The one-dimensional exponential model of H₂

Two electrons on a continuous line repel by w(r) = exp(−r/3), in atomic units. Fixed nuclei of charges 1 and 1 at x = −0.5 and 0.5 attract each with v(x) = −exp(−|x + 0.5|/3) − exp(−|x − 0.5|/3). E is the lowest singlet. Nuclear repulsion is not included.

Bounds, including those on v and orbital energies, are rounded outwards (lower ones down, upper ones up). Gaps come from the printed numbers.

Cutting the line at ±8 with Neumann conditions can only lower E, and v ≥ −0.141 outside. With one or two electrons out there, their repulsion dropped and the rest bounded as below, the energy is at least −1.398 − 0.141 = −1.539 or −2 × 0.141 = −0.282. So a lower bound for |x| < 8 holds on the whole line, up to −1.539.

At the nuclei, v(0.5) = −exp(−1/3) − 1 = −1.717. Inside the cuts, orbitals 1 to 7 have energies of at least −1.398, −0.859, −0.535, −0.326, −0.196, −0.087, 0.080. Dropping w gives E ≥ −2 × 1.398 = −2.796.

A preliminary trial state gives E ≤ −2.1. Bazley's inequality w ≥ P[P(w + c)⁻¹P]⁻¹P − c holds for any projection P and shift c > 0. If P keeps the orbital products with energy under the cutoff −2.1 + c, all others stay at or above −2.1, and a finite matrix gives the bound. For the orbitals (1,1) alone, ⟨w⟩ ≈ 0.725 would become 1/1.200 − 0.15 ≈ 0.683 at c = 0.15. The cutoff −1.95 keeps (1,1) and (1,2), where 1/(w + 0.15) ≈ [[1.200, 0], [0, 1.315]]. From unrounded entries and orbital energies, H becomes [[−2.1114, 0], [0, −1.6457]], which gives −2.112. The best trial state's main configurations in the first eight orbitals have these uncertified weights.
orbitals | energy | in that matrix's lowest state | in the best trial state (hard-wall orbitals)
(1,1) | −2 × 1.398 = −2.796 | 1.0000 | 0.9580
(1,3) | −1.398 − 0.535 = −1.933 | left out | 0.0265
(2,2) | −2 × 0.859 = −1.718 | left out | 0.0134
(1,5) | −1.398 − 0.196 = −1.594 | left out | 0.0009
(2,4) | −0.859 − 0.326 = −1.185 | left out | 0.0004
(1,7) | −1.398 + 0.080 = −1.318 | left out | 0.0002
all others | – | under 0.0005 | 0.0006

Rayleigh–Ritz with walls at ±8 gives upper bounds, and gaps are relative to w's effect, 0.694.
c | cutoff | Neumann states | lower | upper | gap | time
0.15 | −1.95 | 2 | −2.112 | −2.070 | 6.1% | 20 ms
0.7 | −1.4 | 7 | −2.1035 | −2.0999 | 0.52% | 20 ms
1.5 | −0.6 | 20 | −2.1024 | −2.1013 | 0.16% | 20 ms
3 | 0.9 | 56 | −2.10206 | −2.10173 | 0.048% | 30 ms
10 | 7.9 | 207 | −2.101935 | −2.101906 | 0.0042% | 50 ms
30 | 27.9 | 631 | −2.1019259 | −2.1019194 | 0.00094% | 0.37 s
So −2.1019259 ≤ E ≤ −2.1019194. Removing one electron leaves H₂⁺ in [−1.39731, −1.39730], costing 0.7046094 to 0.7046259.

Moving the two nuclei gives:
distance | nuclear repulsion | that plus E
0.5 | w(0.5) = 0.8465 | [−1.31739, −1.31738]
1 | w(1) = 0.71653131 | [−1.3853946, −1.3853880]
1.5 | w(1.5) = 0.6065 | [−1.41036, −1.41035]
2.5 | w(2.5) = 0.4346 | [−1.39461, −1.39459]
So along this path the total has a local minimum between 1 and 2.5.